Do 5gφ and 6hπ cross in ClNa²⁷⁺?

An electron in ℝ³ has H = −½Δ − 17/r_A − 11/r_B in atomic units, with A and B fixed R apart. In ξ = (r_A+r_B)/R and η = (r_B−r_A)/R, the level 5gφ has axial angular momentum m = 3, no node in ξ and one node in η, and 6hπ has m = 1, no node in ξ and 4 nodes in η (the names are those of the united atom). Are their energies E(R) ever equal?

Bounds are rounded outwards (lower ones down, upper ones up). The column "apart by at least" and the percentage come from the printed bounds.

5gφ starts from charge 28's 5g as −392/25 + 1.185R². 4fφ and 5gφ never cross, so at large R they end at −289/32 (n = 4 on A) and −289/50 (n = 5 on A), 5gφ with parabolic numbers n₁ = 0, n₂ = 1. There it is about −289/50 − 11/R − 165/(34R²).
6hπ starts from charge 28's 6h as −98/9 − 0.9493R². 2pπ, 3dπ, 4fπ, 5gπ and 6hπ never cross, so at large R they end at −289/8 (n = 2 on A), −289/18 (n = 3 on A), −121/8 (n = 2 on B), −289/32 (n = 4 on A) and −121/18 (n = 3 on B), 6hπ with parabolic numbers n₁ = 0, n₂ = 1. There it is about −121/18 − 17/R − 153/(22R²).
These series put 5gφ lower at small R and 6hπ lower at large R.

With E = −2p²/R², 2r_Ar_B(H−E) is the sum of X = −∂(ξ²−1)∂ + m²/(ξ²−1) + p²(ξ²−1) − 28Rξ on ξ > 1 and Y = −∂(1−η²)∂ + m²/(1−η²) + p²(1−η²) − 6Rη on |η| < 1. 5gφ pairs X's lowest eigenvalue α with Y's second β, and 6hπ the lowest with the fifth. As α + β grows with p and vanishes at the level, a level is above a trial energy exactly when its α + β > 0 there. On Laguerre and Legendre series, X and Y are diagonal plus a sum of squares. Dropping the squares beyond a cut gives exact floors under α and β, and zeroing the coefficients beyond it gives ceilings.
At R = 1.2 and p = 3.1, 5gφ has α ≤ −28 and β ≤ 27, so α + β ≤ −1; 6hπ has α ≥ −34 and β ≥ 35, so α + β ≥ 1. So 5gφ < −2(3.1/1.2)² < 6hπ.
At R = 2 and p = 5, 5gφ has α ≥ −36 and β ≥ 38, so α + β ≥ 2; 6hπ has α ≤ −47 and β ≤ 44, so α + β ≤ −3. So 6hπ < −2(5/2)² < 5gφ.
Hence they cross between 1.2 and 2. At 2, cuts at N Laguerre and L Legendre terms give:
N | L | 6hπ | 5gφ | apart by at least | time
2 | 6 | [−16.1, −12.9] | [−12.1, −11.8] | 0.8 | 30 ms
2 | 8 | [−14.62, −13.73] | [−11.97, −11.83] | 1.76 | 20 ms
3 | 10 | [−13.83, −13.81] | [−11.87, −11.86] | 1.94 | 20 ms

Bisecting [1.2, 2], with cuts that enclose each level to 1/30 of their difference before rounding:
R | 5gφ | 6hπ | lower | N, L (each the larger of the two levels')
1.5 | [−13.13, −13.12] | [−13.25, −13.24] | 6hπ | 4, 10
1.4 | [−13.39, −13.38] | [−13.03, −13.01] | 5gφ | 4, 9
1.45 | [−13.26, −13.25] | [−13.14, −13.13] | 5gφ | 4, 10
1.48 | [−13.177, −13.176] | [−13.204, −13.202] | 6hπ | 4, 10
1.46 | [−13.230, −13.227] | [−13.160, −13.158] | 5gφ | 4, 10
1.47 | [−13.203, −13.202] | [−13.182, −13.180] | 5gφ | 4, 10
1.475 | [−13.1894, −13.1893] | [−13.1920, −13.1918] | 6hπ | 5, 11
1.472 | [−13.198, −13.197] | [−13.186, −13.185] | 5gφ | 4, 11
A crossing lies in [1.472, 1.475], a range of 0.20%. The product RE falls as R grows, by the virial theorem, so the energy there is between 1.475×(−13.19)/1.472 ≥ −13.217 and 1.472×(−13.197)/1.475 ≤ −13.170, using long cuts for 5gφ's floor at 1.475 and its ceiling at 1.472.

There, uncertified, 5gφ has kinetic energy 9.37, ⟨ξ⟩ = 1.75 and ⟨η⟩ = −0.03 in its eigenfunctions of X and Y, and 6hπ has 16.42, 1.51 and −0.06, so the slopes differ by 7.05/1.47 ≈ 4.8.

Since RE falls, on a stretch [x, y] the difference 5gφ − 6hπ is at least (y × 5gφ's floor at y − x × 6hπ's ceiling at x)/y:
on [2.9, 4], (2.9×13.1 − 4×8.8)/4 ≥ 0.697;
on [2.13, 2.9], (2.13×13.8 − 2.9×10.1)/2.9 ≥ 0.0358;
on [2, 2.13], (2×13.8 − 2.13×11.6)/2.13 ≥ 1.35.
That excludes a crossing from 2 to 4.